Lowest level of a polyomino of 18 squares with free and hard walls

· · · · A ·
· · B C D ·
E F G H I J
K L M N O ·
· · P Q R ·

In the union of these 18 unit squares, a particle has the energy ∫|∇ψ|² + ∮αψ², so that ∂ψ/∂n + αψ = 0 on the boundary. Here α = ∞ (hard, ψ = 0) along the bottom of J; and α = 0 (free, or Neumann) on every other wall. Bound the lowest eigenvalue λ, in the continuum. Then bound the probabilities of some well-occupied squares.

Bounds, including those on probabilities, are rounded outwards (lower ones down, upper ones up). Gaps and the probabilities' ranges come from the printed bounds.

Along a straight run of squares, the energy per unit probability is at least the lowest level of an interval with the same length and end coefficients.

direction | runs | length | α at the ends | level ≥
along x | A | 1 | 0, 0 | 0
along x | BCD, PQR | 3 | 0, 0 | 0
along x | EFGHIJ | 6 | 0, 0 | 0
along x | KLMNO | 5 | 0, 0 | 0
along y | ADIOR | 5 | 0, 0 | 0
along y | BGMP, CHNQ | 4 | 0, 0 | 0
along y | EK, FL | 2 | 0, 0 | 0
along y | J | 1 | 0, ∞ | 2.4674

No square's two runs are cheaper than A's, so slicing gives only λ ≥ 0.

From above, try a piecewise bilinear ψ with these corner values:

 ·  ·  ·  · 12 12  ·
 ·  · 15 14 12 11  ·
20 19 17 14 11  7  2
20 19 17 15 11  0  0
20 19 17 15 12 11  ·
 ·  · 16 15 13 12  ·

Summed over A to R, ∫|∇ψ|² = (4 + 34 + 40 + 84 + 6 + 24 + 40 + 76 + 460 + 184 + 6 + 24 + 24 + 76 + 532 + 16 + 40 + 12)/6 = 841/3 and ∫ψ² = (4972 + 8116 + 5872 + 3822 + 13692 + 11676 + 8950 + 5890 + 2110 + 268 + 13692 + 11676 + 9228 + 6358 + 2842 + 8938 + 6826 + 5190)/36 = 65059/18. So λ ≤ 5046/65059 ≤ 0.07757.

Hersch's method gives each shared edge its own number p, and adds p∫ψ² over that edge to the energy on one side and −p∫ψ² on the other, which changes nothing in total. Each square then separates into intervals with these Robin coefficients at their ends (α at walls), and λ is at least the lowest square's level. The table gives each interval's two coefficients and its ground state, with rounded constants and coordinates measured within the square, and adds up the exact levels, each rounded down.

square | x ends: ground state | y ends: ground state | level ≥
A | (0, 0): 1 | (0.04, 0): cos(0.199(1−y)) | 0.0394
B | (0, 0.09): cos(0.296x) | (−0.05, 0): cosh(0.225(1−y)) | 0.0873 − 0.0509 = 0.0364
C | (−0.09, 0.16): cos(0.233x + 0.37) | (−0.01, 0): cosh(0.100(1−y)) | 0.0543 − 0.0101 = 0.0442
D | (−0.16, 0): cosh(0.411(1−x)) | (0.28, −0.04): cos(0.460y − 0.55) | −0.1690 + 0.2116 = 0.0426
E | (0, 0.04): cos(0.199x) | (0, 0): 1 | 0.0394
F | (−0.04, 0.09): cos(0.214x + 0.19) | (−0.01, 0): cosh(0.100(1−y)) | 0.0456 − 0.0101 = 0.0355
G | (−0.09, 0.1): sin(0.0316(1−x) + 0.31) | (−0.01, 0.05): cos(0.197y + 0.051) | 0.0009 + 0.0389 = 0.0398
H | (−0.1, 0.18): cos(0.246x + 0.39) | (−0.03, 0.01): cosh(0.143(1−y) + 0.070) | 0.0603 − 0.0205 = 0.0398
I | (−0.18, 1.42): sin(0.829(1−x) + 0.53) | (−0.33, −0.28): cosh(0.802(1−y) − 0.36) | 0.6866 − 0.6431 = 0.0435
J | (−1.42, 0): cosh(1.55(1−x)) | (∞, 0): sin(πy/2) | −2.4122 + 2.4674 = 0.0552
K | (0, 0.04): cos(0.199x) | (0, 0): 1 | 0.0394
L | (−0.04, 0.07): cos(0.164x + 0.24) | (0, 0.01): cos(0.0998y) | 0.0269 + 0.0099 = 0.0368
M | (−0.07, 0.08): cos(0.0662x + 0.81) | (0.02, 0.01): cos(0.173y − 0.12) | 0.0043 + 0.0299 = 0.0342
N | (−0.08, 0.15): cos(0.238x + 0.32) | (−0.05, 0.03): cosh(0.147(1−y) + 0.21) | 0.0566 − 0.0217 = 0.0349
O | (−0.15, 0): cosh(0.397(1−x)) | (−0.09, 0.33): cos(0.441y + 0.20) | −0.1579 + 0.1945 = 0.0366
P | (0, 0.06): cos(0.243x) | (0, −0.02): cosh(0.142y) | 0.0588 − 0.0202 = 0.0386
Q | (−0.06, 0.05): cosh(0.114(1−x) + 0.47) | (0, 0.05): cos(0.222y) | −0.0131 + 0.0491 = 0.0360
R | (−0.05, 0): cosh(0.225(1−x)) | (0, 0.09): cos(0.296y) | −0.0509 + 0.0873 = 0.0364

Hence λ ≥ 0.0342, set by M. Subdividing tightens this. Each row below uses the optimal p on its grid for the lower bound, and Rayleigh–Ritz with piecewise biquadratic functions for the upper one. Graded parts grow as 1:3:5:… from both ends.

parts per side | numbers p | functions | lower | upper | gap/upper | time
1 | 25 | 92 | 0.0383 | 0.0643 | 40% | 8 ms
2 equal | 122 | 328 | 0.0433 | 0.0606 | 29% | 20 ms
4 graded | 532 | 1232 | 0.0493 | 0.0571 | 14% | 60 ms
8 graded | 2216 | 4768 | 0.0524 | 0.0558 | 6.1% | 0.3 s
16 graded | 9040 | 18752 | 0.0538 | 0.0553 | 2.7% | 1.3 s

Add a potential ±v where the ground state has probability P. As a trial state it gives λ(±v) ≤ λ ± vP, so with λ ≤ 0.0553, Hersch's lower bounds on λ(+v) and λ(−v) confine P.

place | v | λ(+v) ≥ | λ(−v) ≥ | proved range of P | best trial state
K | 0.2 | 0.0692 | 0.0320 | 6.9% to 11.7% | 9.3%
E | 0.2 | 0.0692 | 0.0320 | 6.9% to 11.7% | 9.3%
L | 0.2 | 0.0687 | 0.0357 | 6.7% to 9.8% | 8.3%
F | 0.2 | 0.0686 | 0.0358 | 6.6% to 9.8% | 8.3%